Moment bounds for a linear bridge between formally t₂g¹ and t₂g⁴ ions

The cluster has eight orbitals and nine electrons, with model parameters in eV:
- ion A: orbitals xz, yz and xy at ε = 2.4, with xz and yz raised by 1; U = 5, J = 0.8
- ligand L: orbitals x and y at ε = 0; no interaction
- ion B: orbitals xz, yz and xy at ε = −8.4, with xy raised by 1; U = 5, J = 0.8
Each atom has Σ εᵢnᵢ + U Σ nᵢ↑nᵢ↓, plus Kanamori's (U − 5J/2)nᵢnⱼ − 2J Sᵢ·Sⱼ + J(c†ᵢ↑c†ᵢ↓cⱼ↓cⱼ↑ + h.c.) for each pair of its orbitals. The hopping −t Σσ (c†ᵢσ cⱼσ + h.c.) has t = 0.5 for A(xz)–L(x), A(yz)–L(y), B(xz)–L(x) and B(yz)–L(y).

E(S) is this finite model's lowest energy with total spin S, measured from −10.6 eV, the rounded minimum without hopping. Do high-degree operators on single atoms or bilinears between atoms give the better lower bound?

Bounds are rounded outwards (lower ones down, upper ones up). Gaps and percentages come from the printed numbers, and those marked ≤ are rounded up.

Writing n(s) for n electrons with spin s, the interacting atoms have these lowest energies at and near their fillings:
- A: 0(0) at 0; 1(1/2) at 2.4; 2(0) at 9.4; 2(1) at 8.4
- B: 3(1/2) at −14.481; 3(3/2) at −16.4; 4(0) at −12; 4(1) at −13; 5(1/2) at −7

Without hopping, a lowest state has 1(1/2) on A, 4(0) on L and 4(1) on B, at 2.4 − 13. With it, numerical eigenvectors give E(1/2) ≤ −0.19823, E(3/2) ≤ −0.19836, E(5/2) ≤ 2.3830 and E(7/2) ≤ 11.1120. For certified lower bounds we minimize ⟨H⟩ over symmetric moments that make ⟨X†Y⟩ positive semidefinite for X and Y in one list for the whole cluster, in a state annihilated by Σnᵢ − 9 and by the total Sᶻ − S and S⁺. The list always has 1, c, c† and the bilinears within each atom.

One route adds the bilinears between atoms, which gives the D, Q and G conditions. The other makes each interacting atom's density matrix positive, and adds the spin-½ parts of its cubic operators c†cc and quintic ones c†c†ccc, with adjoints, in which just one orbital, a hopping one, appears an odd number of times. For example, with A's orbitals numbered in order, the commutator of c₁↑ with that atom's energy is 3.4c₁↑ + 5n₁↓c₁↑ + 2.6n₂↑c₁↑ + 3.4n₂↓c₁↑ − 0.8S⁻₂c₁↓ + 0.8c†₁↓c₂↓c₂↑ + 2.6n₃↑c₁↑ + 3.4n₃↓c₁↑ − 0.8S⁻₃c₁↓ + 0.8c†₁↓c₃↓c₃↑. Spin dressing adds Sᶻc↑ + S⁻c↓, with an ion's spin and another atom's hopping electron.

constraints | moments for each S | seconds | E(1/2) ≥ | E(3/2) ≥ | gap/|E(3/2)|
atomic density matrices | 232, 232 | 0.6 | −0.2189 | −0.2115 | 6.6%
those + cubic | 386, 386 | 1 | −0.2058 | −0.2015 | 1.6%
those + cubic + quintic | 1792, 1792 | 18 | −0.2039 | −0.2011 | 1.4%
DQG | 366, 366 | 1.4 | −0.19865 | −0.19840 | 0.020%
DQG + atomic density matrices | 442, 442 | 2.2 | −0.19865 | −0.19840 | ≤0.03%
both routes | 1946, 1946 | 30 | −0.19841 | −0.19838 | ≤0.02%
both + spin dressing | 2312, 2312 | 45 | −0.19839 | −0.19838 | ≤0.02%

For the quartet, which hopping takes down to −0.198 eV, DQG ends within 0.04 meV, while the atomic route leaves 2.74 meV. These are some uncertified optimal moments for S = 3/2, each rounded on its own, where a hop is Σσ (c†c + h.c.).

mean of | first row | with cubic | DQG | last row | trial state, symmetrized
electrons in A(xz) | 0.018 | 0.016 | 0.012 | 0.012 | 0.012
electrons in A(xy) | 1.000 | 1.000 | 1.000 | 1.000 | 1.000
electrons in L(x) | 1.982 | 1.984 | 1.984 | 1.984 | 1.984
electrons in B(xz) | 1.500 | 1.500 | 1.503 | 1.503 | 1.503
electrons in B(xy) | 1.000 | 1.000 | 1.000 | 1.000 | 1.000
spin squared on A | 0.791 | 0.781 | 0.773 | 0.773 | 0.773
spin squared on B | 1.999 | 1.999 | 1.992 | 1.992 | 1.992
hop A(xz)–L(x) | 0.326 | 0.316 | 0.311 | 0.311 | 0.311
hop L(x)–B(xz) | 0.101 | 0.090 | 0.084 | 0.084 | 0.084
spin product of A and B | 0.485 | 0.490 | 0.499 | 0.499 | 0.499

Scaling every hopping changes the comparison as follows.

S | factor | E(S) ≤ | with cubic | gap | DQG | gap
1/2 | 0.25 | −0.012467 | −0.01271 | 1.9% | −0.012470 | ≤0.03%
1/2 | 0.5 | −0.049806 | −0.0510 | 2.4% | −0.049837 | 0.062%
1/2 | 2 | −0.7783 | −0.8333 | 7.1% | −0.7835 | 0.67%
1/2 | 4 | −2.9213 | −3.228 | 10% | −2.9585 | 1.3%
3/2 | 0.25 | −0.012467 | −0.012484 | ≤0.14% | −0.012470 | ≤0.03%
3/2 | 0.5 | −0.049814 | −0.05005 | 0.47% | −0.049818 | ≤0.01%
3/2 | 2 | −0.78000 | −0.8114 | 4.0% | −0.78078 | 0.10%
3/2 | 4 | −2.9387 | −3.127 | 6.4% | −2.9473 | 0.29%